Density-matrix bounds for sextet FeN as its bond stretches, (13e, 10o)

The bond length is set to r = 1.4, 1.59, 1.9, 2.3, 2.7, 3.2 and 4 Å. At each point H is the Coulomb Hamiltonian of 13 electrons in the 10 natural orbitals of a ⁶A₁ CASSCF/cc-pVDZ solution, with 10 inner orbitals (6 a₁, 2 b₁, 2 b₂) kept full. This finite model is defined by its integrals in double precision, and its lower bounds say nothing about the continuum.

Orbitals at 1.59 Å (C2v labels; main atomic weights):
1 (a₁): N 2sσ
2 (b₁), 3 (b₂): π; Fe 3d 53%, N 2p 46%
4 (a₁): σ; Fe 3d 49%, N 2p 45%
5 (b₁), 6 (b₂): π*; N 2p 49%, Fe 3d 46%
7 (a₁): σ on Fe; Fe 4s 75%, Fe 3d 13%
8 (a₁), 9 (a₂): Fe 3dδ
10 (a₁): σ*; N 2p 49%, Fe 3d 33%

E(r) is H's lowest sextet eigenvalue, in millihartree (mEh) from −1316.630 hartree. The correlation energy will mean its depth below Φ, the high-spin determinant of these orbitals with most weight in that state. How do the lower bounds hold up along this path, and what do they prove about its shape?

Energy bounds are rounded outwards (lower ones down, upper ones up). The gaps and percentages that follow come from the printed numbers.

⟨H⟩ is linear in the one- and two-electron density matrices (the moments), so its minimum under conditions that every state obeys is a lower bound, here certified in interval arithmetic. The minimizing moments are called the optimum. With annihilators a, occupations n = a†a and their total N, ⟨B†B⟩ ≥ 0 for any linear combination B of monomials aa (D), a†a† (Q) or a†a (G). For aaa (T1) or a†aa (T2), the three-electron terms cancel in ⟨B†B + BB†⟩ ≥ 0. T2′ is ⟨B†B + CC†⟩ ≥ 0, where C is of type a†aa and B adds single annihilators to it. The moments are averaged over the sextet (Ψ's below, too), and obey the sum rules ⟨S²⟩ = 35/4 and ⟨X(N − 13)⟩ = 0 for X = 1 or a†a.

Full CI gives the trial state Ψ (⁶A₁), which is numerically exact, so the gaps below are the lower bounds' own slack.
r | natural occupations | weight of Φ | correlation energy | E ≤
1.4 Å | 2.00 1.95 1.95 1.87 1.05 1.05 1.01 1.00 1.00 0.12 | 0.88 | 148 | −144.30
1.59 Å | 2.00 1.91 1.91 1.78 1.09 1.09 1.01 1.00 1.00 0.21 | 0.80 | 199 | −198.57
1.9 Å | 2.00 1.80 1.80 1.57 1.20 1.20 1.00 1.00 1.00 0.43 | 0.58 | 251 | −190.6
2.3 Å | 2.00 2.00 2.00 1.07 1.07 1.00 1.00 1.00 0.93 0.93 | 0.22 | 297 | −189.96
2.7 Å | 2.00 2.00 2.00 1.05 1.02 1.02 1.00 0.98 0.98 0.95 | 0.18 | 317 | −192.31
3.2 Å | 2.00 2.00 2.00 1.02 1.01 1.01 1.00 0.99 0.99 0.98 | 0.16 | 376 | −199.85
4 Å | 2.00 2.00 2.00 1.00 1.00 1.00 1.00 1.00 1.00 1.00 | 0.15 | 417 | −203.67
At 1.9 Å, 2.3 Å, 2.7 Å, 3.2 Å and 4 Å, Φ is a poor reference. It may lie well above the Hartree–Fock determinant, which would make the relative gaps there look smaller.

Lower bounds, with each gap as a share of the correlation energy:
r | DQ | DQG | DQG+T1 | DQG+T1+T2′
1.4 Å | −2153 (1357%) | −187.7 (29%) | −172.1 (19%) | −152.80 (5.7%)
1.59 Å | −2574 (1194%) | −258.4 (30%) | −245.1 (23%) | −218.19 (9.9%)
1.9 Å | −2994 (1117%) | −268.5 (31%) | −258.9 (27%) | −228.9 (15%)
2.3 Å | −3278 (1040%) | −228.8 (13%) | −223.9 (11%) | −203.33 (4.5%)
2.7 Å | −3877 (1162%) | −227.0 (11%) | −224.7 (10%) | −209.02 (5.3%)
3.2 Å | −4203 (1065%) | −230.7 (8.2%) | −230.2 (8.1%) | −215.12 (4.1%)
4 Å | −4638 (1063%) | −233.6 (7.2%) | −233.6 (7.2%) | −218.63 (3.6%)
mean seconds | 0.2 | 0.4 | 1.0 | 9.2

Next is the DQG optimum, uncertified. An eigenvalue is the least value of a condition's mean square over B with coefficients of norm 1 (– if above −10⁻⁵). At 1.59 Å, 1.9 Å, 2.3 Å, 2.7 Å, 3.2 Å and 4 Å another sextet is so close that the optimum may resemble a mixture of states.
r | DQG gap | largest difference from Ψ's occupations | T1 eigenvalue | T2 eigenvalue | gap closed by T1
1.4 Å | 43.4 | 0.069 | −0.036 | −0.055 | 36%
1.59 Å | 59.83 | 0.12 | −0.047 | −0.078 | 22%
1.9 Å | 77.9 | 0.28 | −0.067 | −0.12 | 12%
2.3 Å | 38.84 | 0.70 | −0.14 | −0.21 | 13%
2.7 Å | 34.69 | 0.78 | −0.12 | −0.19 | 6.6%
3.2 Å | 30.85 | 0.77 | −0.14 | −0.21 | 1.6%
4 Å | 29.93 | 0.78 | −0.18 | −0.29 | 0%

At 1.59 Å, Ψ has the leading weights |2222111110⟩ 0.797, |2221111111⟩ 0.040, |2220111112⟩ 0.032 (digits are occupations of that point's natural orbitals, in order). The DQG optimum violates T2, for example on orbitals 4 [σ], 5 [π*] and 10 [σ*]. Take B₁ = a†₅↓a₁₀↑a₄↓ and B₂ = a†₅↑a₁₀↑a₄↑ (braces are anticommutators).
rounded mean of | Ψ | DQG
{B₁†, B₁} = n₄↓(1−n₅↓)n₁₀↑ + (1−n₄↓)n₅↓(1−n₁₀↑) = n₅↓ − n₄↓n₅↓ + n₄↓n₁₀↑ − n₅↓n₁₀↑ | 0.041 | 0.008
{B₂†, B₂} = n₄↑(1−n₅↑)n₁₀↑ + (1−n₄↑)n₅↑(1−n₁₀↑) | 0.020 | −0.002
{B₁†, B₂} = −[n₁₀↑ + (1−n₁₀↑)]a†₄↓a†₅↑a₅↓a₄↑ = −a†₄↓a†₅↑a₅↓a₄↑ | −0.006 | −0.036
The last column's −0.002 for B₂ is already impossible, and the cross term makes it worse. For B = B₁ + B₂, ⟨B†B + BB†⟩ = 0.008 − 0.002 − 2×0.036 = −0.066, against 0.049 in Ψ. Alone, this 2×2 block gives E ≥ −257.9, closing 0.8% of the gap.

That optimum also violates T1, for example on orbitals 2 [π] and 5 [π*]. For B = a₅↓a₅↑a₂↑, {B†, B} = n₂↑n₅↑n₅↓ + (1−n₂↑)(1−n₅↑)(1−n₅↓) = 1 − n₂↑ − n₅↑ − n₅↓ + n₂↑n₅↑ + n₂↑n₅↓ + n₅↑n₅↓ has the mean 0.044 in Ψ, but −0.018 in that optimum. Alone, this inequality gives E ≥ −258.2, closing 0.3% of the gap.

At 1.9 Å, where the DQG gap is largest in mEh, Ψ has the leading weights |2222111110⟩ 0.577, |2221111111⟩ 0.122, |2112221110⟩ 0.077. The DQG optimum violates T1, for example on orbitals 2 [π] and 5 [π*]. For B = a₅↓a₅↑a₂↑, {B†, B} = n₂↑n₅↑n₅↓ + (1−n₂↑)(1−n₅↑)(1−n₅↓) = 1 − n₂↑ − n₅↑ − n₅↓ + n₂↑n₅↑ + n₂↑n₅↓ + n₅↑n₅↓ has the mean 0.100 in Ψ, but −0.058 in that optimum. Alone, this inequality gives E ≥ −268.2, closing 0.4% of the gap.

That optimum also violates T2, for example on orbitals 3 [π], 6 [π*] and 7 [Fe 3dδ]. Take B₁ = a†₇↓a₆↓a₃↑ and B₂ = a†₇↑a₆↑a₃↑.
rounded mean of | Ψ | DQG
{B₁†, B₁} = n₃↑n₆↓(1−n₇↓) + (1−n₃↑)(1−n₆↓)n₇↓ = n₇↓ + n₃↑n₆↓ − n₃↑n₇↓ − n₆↓n₇↓ | 0.203 | 0.085
{B₂†, B₂} = n₃↑n₆↑(1−n₇↑) + (1−n₃↑)(1−n₆↑)n₇↑ | 0.178 | 0.066
{B₁†, B₂} = −[n₃↑ + (1−n₃↑)]a†₆↓a†₇↑a₇↓a₆↑ = −a†₆↓a†₇↑a₇↓a₆↑ | −0.118 | −0.114
In the last column the cross term's size exceeds the Cauchy–Schwarz limit √(0.085×0.066) = 0.075. For B = B₁ + B₂, ⟨B†B + BB†⟩ = 0.085 + 0.066 − 2×0.114 = −0.077, against 0.145 in Ψ. Alone, this 2×2 block gives E ≥ −268.2, closing 0.4% of the gap.

At 4 Å, Ψ has the leading weights |2222111110⟩ 0.148, |2221121101⟩ 0.147, |2221211011⟩ 0.147. The DQG optimum violates T1, for example on orbitals 4 [σ], 5 [π], 8 [π*] and 10 [σ*]. Take B₁ = a₈↑a₅↑a₄↓, B₂ = a₁₀↓a₈↑a₅↑ and B₃ = a₁₀↑a₈↑a₅↓.
rounded mean of | Ψ | DQG
{B₁†, B₁} = n₄↓n₅↑n₈↑ + (1−n₄↓)(1−n₅↑)(1−n₈↑) = 1 − n₄↓ − n₅↑ − n₈↑ + n₄↓n₅↑ + n₄↓n₈↑ + n₅↑n₈↑ | 0.167 | 0.105
{B₂†, B₂} = n₅↑n₈↑n₁₀↓ + (1−n₅↑)(1−n₈↑)(1−n₁₀↓) | 0.167 | 0.104
{B₃†, B₃} = n₅↓n₈↑n₁₀↑ + (1−n₅↓)(1−n₈↑)(1−n₁₀↑) | 0.118 | 0.069
{B₁†, B₂} = [n₅↑n₈↑ − (1−n₅↑)(1−n₈↑)]a†₄↓a₁₀↓ = −(1 − n₅↑ − n₈↑)a†₄↓a₁₀↓ | 0.000 | −0.078
{B₁†, B₃} = −[n₈↑ + (1−n₈↑)]a†₄↓a†₅↑a₁₀↑a₅↓ = −a†₄↓a†₅↑a₁₀↑a₅↓ | 0.000 | 0.084
{B₂†, B₃} = [n₈↑ + (1−n₈↑)]a†₅↑a†₁₀↓a₁₀↑a₅↓ = a†₅↑a†₁₀↓a₁₀↑a₅↓ | 0.069 | 0.088
For B = B₁ + B₂ − B₃, the last column gives ⟨B†B + BB†⟩ = 0.105 + 0.104 + 0.069 − 2×0.078 − 2×0.084 − 2×0.088 = −0.222, against 0.314 in Ψ. Alone, this 3×3 block gains next to nothing.

One point's lower bound and another's upper bound enclose E(1.59 Å) − E(4 Å), which the trial energies put at 5.1.
conditions | at least | at most | width over that
DQG | −258.4 − (−203.67) = −54.73 | −198.57 − (−233.6) = 35.03 | 1760%
DQG+T1 | −245.1 − (−203.67) = −41.43 | −198.57 − (−233.6) = 35.03 | 1499%
DQG+T1+T2′ | −218.19 − (−203.67) = −14.52 | −198.57 − (−218.63) = 20.06 | 678%
Even the last rung cannot show that 4 Å is lower than 1.59 Å, 1.9 Å, 2.7 Å or 3.2 Å.